Superlattice of three kinds of layer, with ε₁, ε₂, ε₃, ε₄, ε₅, ε₆, ε₇ and ε₈

An infinite stack has layers of kinds A, B and C. A bracket is 1 if the layers that end at i match it, forwards or backwards, and 0 otherwise, where a dot matches any layer. The energy is the sum over i of w = ε₁[C] + ε₂[AB] + ε₃[AC] + ε₄[BC] + ε₅[A.A] + ε₆[ACB] + ε₇[B.B] + ε₈[B.C]. Bound the least energy per layer, E₀, over all sequences, for (ε₁, ε₂, ε₃, ε₄, ε₅, ε₆, ε₇, ε₈) = (1, 1, −1, 2, 1, −2, 2, −2), (−1, 1, 1, 1, −1, −1, −1, −2) and (2, 4, −1, 2, 1, −1, 2, 2).

A sequence is a walk v → v′ on 9 states, the last two symbols, and w(x) is the cost of appending x. For any function u, u(v′) − u(v) telescopes, so E₀ ≥ min [w + u(v′) − u(v)] over all steps. Any cycle's mean cost is an upper bound, and the best u reaches the minimum mean cycle.

For (1, 1, −1, 2, 1, −2, 2, −2), no step is cheaper than appending A to BC, so E₀ ≥ −1 − 2 = −3. Let fₖ(v) = min [w + fₖ₋₁(v′)], with f₀ = 0, be the least cost of k steps from v.

v | w(A) | w(B) | w(C) | f₁ | f₂ | f₃ | f₄ | f₅ | f₆
AA | 1 | 1 | 0 | 0 | 0 | −2 | −1 | −4 | −5
AB | 2 | 0 | 3 | 0 | 0 | −2 | −3 | −3 | −4
AC | 0 | 0 | 1 | 0 | −2 | −1 | −4 | −5 | −5
BA | 0 | 3 | −2 | −2 | −2 | −4 | −3 | −6 | −7
BB | 1 | 2 | 1 | 1 | −2 | −3 | −3 | −4 | −5
BC | −3 | 4 | −1 | −3 | −4 | −4 | −5 | −6 | −7
CA | 0 | −1 | 0 | −1 | −1 | −2 | −3 | −4 | −5
CB | 1 | −2 | 3 | −2 | −1 | −4 | −5 | −5 | −6
CC | −1 | 0 | 1 | −1 | −2 | −2 | −4 | −5 | −5

Cutting the walk into free pieces of k steps gives E₀ ≥ min fₖ/k = −3, −2, −4/3, −5/4, −6/5, −7/6. Karp's algorithm finds the cycle (ACBBC), which gives E₀ ≤ −4/5, leaving gaps of 51%, 28%, 12%, 10%, 9.3%, 8.5%. Gaps are relative to the full range of the energy per layer, from the minimum to the maximum mean cycle, 43/10. Take u = min [fₖ + (4/5)k] over k = 0 to 6. Then no excess Δ = w + u(v′) − u(v) + 4/5 is negative:

v | u | Δ(A) | Δ(B) | Δ(C)
AA | −1/5 | 9/5 | 2 | 0
AB | 0 | 3/5 | 1/5 | 7/5
AC | −1 | 8/5 | 0 | 9/5
BA | −11/5 | 14/5 | 6 | 0
BB | −3/5 | 1/5 | 14/5 | 0
BC | −12/5 | 0 | 27/5 | 6/5
CA | −1/5 | 4/5 | 0 | 0
CB | −9/5 | 7/5 | 0 | 16/5
CC | −1 | 3/5 | 0 | 9/5

Δ vanishes along BC → CA → AC → CB → BB → BC, which repeats (ACBBC), so E₀ = (2ε₁ + 2ε₃ + 2ε₄ + 2ε₆ + 2ε₈)/5 = −4/5. No other cycle ties. A cheapest fault, …(ACBBC) ABBC (ACBBC)…, pays 1/5 on AB → BB. Now vary ε₄ alone. As E₀ is concave, certificates at the crossings and limits (not shown) prove the whole table.

a ground state | E₀ | range
(BC) | (3 + 2ε₄)/2 | ε₄ ≤ −13/2
(BCC) | (2ε₄ − 2)/3 | −13/2 ≤ ε₄ ≤ −5
(BBCC) | (ε₄ − 3)/2 | −5 ≤ ε₄ ≤ −1
(ACBBC) | (2ε₄ − 8)/5 | −1 ≤ ε₄ ≤ 7/3
(ABBC) | (ε₄ − 5)/4 | 7/3 ≤ ε₄ ≤ 17/5
(ABBAC) | −2/5 | ε₄ ≥ 17/5

For (−1, 1, 1, 1, −1, −1, −1, −2), no step is cheaper than appending C to BC, so E₀ ≥ −1 − 2 = −3.

v | w(A) | w(B) | w(C) | f₁ | f₂ | f₃ | f₄
AA | −1 | 1 | 0 | −1 | −2 | −3 | −4
AB | 0 | 0 | 0 | 0 | −3 | −5 | −6
AC | 0 | 0 | −1 | −1 | −2 | −4 | −7
BA | 0 | 0 | −2 | −2 | −3 | −4 | −6
BB | 1 | −1 | −2 | −2 | −5 | −6 | −8
BC | 0 | 0 | −3 | −3 | −4 | −6 | −8
CA | 0 | −1 | 0 | −1 | −1 | −4 | −6
CB | 1 | −2 | 0 | −2 | −4 | −7 | −8
CC | 1 | −1 | −1 | −1 | −3 | −5 | −8

So E₀ ≥ min fₖ/k = −3, −5/2, −7/3, −2. Karp's algorithm finds the cycle (BBCC), which gives E₀ ≤ −2, leaving gaps of 40%, 20%, 13%, 0. Gaps are relative to the full range, 5/2. Take u = min [fₖ + 2k] over k = 0 to 4. Then no excess Δ = w + u(v′) − u(v) + 2 is negative:

v | u | Δ(A) | Δ(B) | Δ(C)
AA | 0 | 1 | 3 | 2
AB | 0 | 2 | 1 | 1
AC | 0 | 2 | 1 | 1
BA | 0 | 2 | 2 | 0
BB | −1 | 4 | 1 | 0
BC | −1 | 3 | 2 | 0
CA | 0 | 2 | 1 | 2
CB | −1 | 4 | 0 | 2
CC | 0 | 3 | 0 | 1

Δ vanishes along CC → CB → BB → BC → CC, which repeats (BBCC), so E₀ = (ε₁ + ε₄ + 2ε₈)/2 = −2. No other cycle ties. A cheapest fault, …(BBCC) C (BBCC)…, pays 1 on CC → CC. Now vary ε₆ alone.

a ground state | E₀ | range
(ACBC) | (1 + ε₆)/2 | ε₆ ≤ −9
(ACBBC) | (2ε₆ − 2)/5 | −9 ≤ ε₆ ≤ −4
(BBCC) | −2 | ε₆ ≥ −4

For (2, 4, −1, 2, 1, −1, 2, 2), no step is cheaper than appending A to BC, so E₀ ≥ −1 − 1 = −2.

v | w(A) | w(B) | w(C) | f₁ | f₂ | f₃ | f₄
AA | 1 | 4 | 1 | 1 | 1 | 1 | 2
AB | 5 | 0 | 4 | 0 | 2 | 2 | 3
AC | 0 | 1 | 2 | 0 | 0 | 1 | 1
BA | 0 | 6 | 3 | 0 | 1 | 1 | 1
BB | 4 | 2 | 6 | 2 | 4 | 4 | 5
BC | −2 | 4 | 4 | −2 | −2 | −1 | −1
CA | 0 | 6 | 1 | 0 | 1 | 1 | 1
CB | 4 | 2 | 4 | 2 | 2 | 2 | 3
CC | −1 | 4 | 2 | −1 | −1 | 0 | 0

So E₀ ≥ min fₖ/k = −2, −1, −1/3, −1/4. Karp's algorithm finds the cycle (AAC), which gives E₀ ≤ 1/3, leaving gaps of 45%, 26%, 13%, 11%. Gaps are relative to the full range, 31/6. Take u = min [fₖ − (1/3)k] over k = 0 to 4. Then no excess Δ = w + u(v′) − u(v) − 1/3 is negative:

v | u | Δ(A) | Δ(B) | Δ(C)
AA | 0 | 2/3 | 10/3 | 0
AB | −1/3 | 14/3 | 0 | 4/3
AC | −2/3 | 0 | 4/3 | 2/3
BA | −1/3 | 0 | 17/3 | 7/3
BB | 0 | 10/3 | 5/3 | 3
BC | −8/3 | 0 | 19/3 | 14/3
CA | −1/3 | 0 | 17/3 | 1/3
CB | 0 | 10/3 | 5/3 | 1
CC | −5/3 | 0 | 16/3 | 5/3

Δ vanishes along AC → CA → AA → AC, which repeats (AAC), so E₀ = (ε₁ + 2ε₃ + ε₅)/3 = 1/3. No other cycle ties. A cheapest fault, …(AAC) AC (AAC)…, pays 1/3 on CA → AC. Now vary ε₄ alone.

a ground state | E₀ | range
(BC) | 2 + ε₄ | ε₄ ≤ −4
(ACBC) | ε₄/2 | −4 ≤ ε₄ ≤ 0
(AACBC) | 2ε₄/5 | 0 ≤ ε₄ ≤ 5/6
(AAC) | 1/3 | ε₄ ≥ 5/6